Barta's bound for the Heisenberg model on a 10-site fragment of the body-centred cubic lattice

For 10 spins 1/2, H = Σ Sᵢ·Sⱼ over 11 bonds: 1–4, 1–5, 2–6, 2–7, 3–7, 4–7, 4–8, 4–9, 5–9, 6–10, 7–10. Bound the lowest energy E with total Sᶻ = 0, and the step from E to the lowest energy with Sᶻ = 1.

Bounds are rounded outwards (lower ones down, upper ones up) unless marked “about”. Errors and the step's range come from the printed bounds.

Rotating the sublattice {1,6,7,8,9} by π about z (Marshall) makes every exchange element −1/2, so E ≥ min Hψ/ψ for any ψ > 0 on the 252 configurations with 5 spins down. By Lieb–Mattis the ground state has spin (5 − 5)/2 = 0, so E is its energy. If a counts antiparallel bonds, ψ = 1 has Hψ/ψ = 2.75 − a. As a is at most 11 and averages 11×2×5×5/(10×9) = 55/9, −8.25 ≤ E ≤ −3.361.

Take ψ = tᵃ with t = 1.34. Exchanging an antiparallel bond's spins adds −½t^(the change in a) to the diagonal energy. The worst configuration at each a:
a | configurations | down spins of the worst | Hψ/ψ
11 | 2 | {1,6,7,8,9} | −2.75 − ½(4t⁻² + 2t⁻³ + 4t⁻⁴ + t⁻⁶) ≥ −4.987
9 | 14 | {3…7} | −1.75 − ½(2 + t⁻¹ + 6t⁻²) ≥ −4.794
8 | 28 | {1,4,6,7,9} | −1.25 − ½(t³ + 2 + t⁻¹ + 4t⁻²) ≥ −4.941
7 | 52 | {1,3,4,6,9} | −0.75 − ½(t² + 2t + 4) ≥ −4.988
6 | 60 | {1,3,5,6,8} | −0.25 − ½(t³ + 2t² + t + 2) ≥ −4.919
5 | 68 | {1,2,3,5,6} | 0.25 − ½(t⁴ + 3t² + t) ≥ −4.726
4 | 24 | {1,3,4,7,8} | 0.75 − ½(t⁴ + 3t²) ≥ −3.556
3 | 2 | {1,3,4,5,9} | 1.25 − ½(t² + 2t) ≥ −0.988
1 | 2 | {1,4,5,8,9} | 2.25 − ½(t⁶) ≥ −0.645
So E ≥ −4.988. Raising t worsens the row a = 7, and lowering it a = 11. Numerically, those values of a hold 20% and 24% of the true state's weight.

For comparison, H is the sum of the stars of 1, 2 and 4 bonds around {1,6,7,8,9}, with the minima −(1 + 2)/4, −(2 + 2)/4 and −(4 + 2)/4, so E ≥ −0.75 − 3×1 − 1.5 = −5.25.

The eigenvector certifies −4.55094 ≤ E ≤ −4.55093. Barta's and Rayleigh's bounds, each optimized, with parameters counted after symmetry and errors relative to that upper end:
  tᵃ (1 parameter): −4.988 (9.6%) and −4.339 (4.7%)
  a factor per bond (4 parameters): −4.884 (7.3%) and −4.414 (3.0%)
  + pairs at distance 2 (9 parameters): −4.642 (2.0%) and −4.5473 (0.080%)
  + all pairs (13 parameters): −4.608 (1.3%) and −4.5478 (0.069%)
Rayleigh's best t is about 1.495, and at its unrounded value Barta's bound is about −7.3.

With 4 spins down, such functions give [−4.538, −4.4534]. So by them alone the singlet–triplet gap lies between −4.538 + 4.5478 = 0.0098 and −4.4534 + 4.608 = 0.1546. That sector's eigenvector certifies [−4.45434, −4.45433], and the two eigenvectors narrow the difference to [0.09659, 0.09661].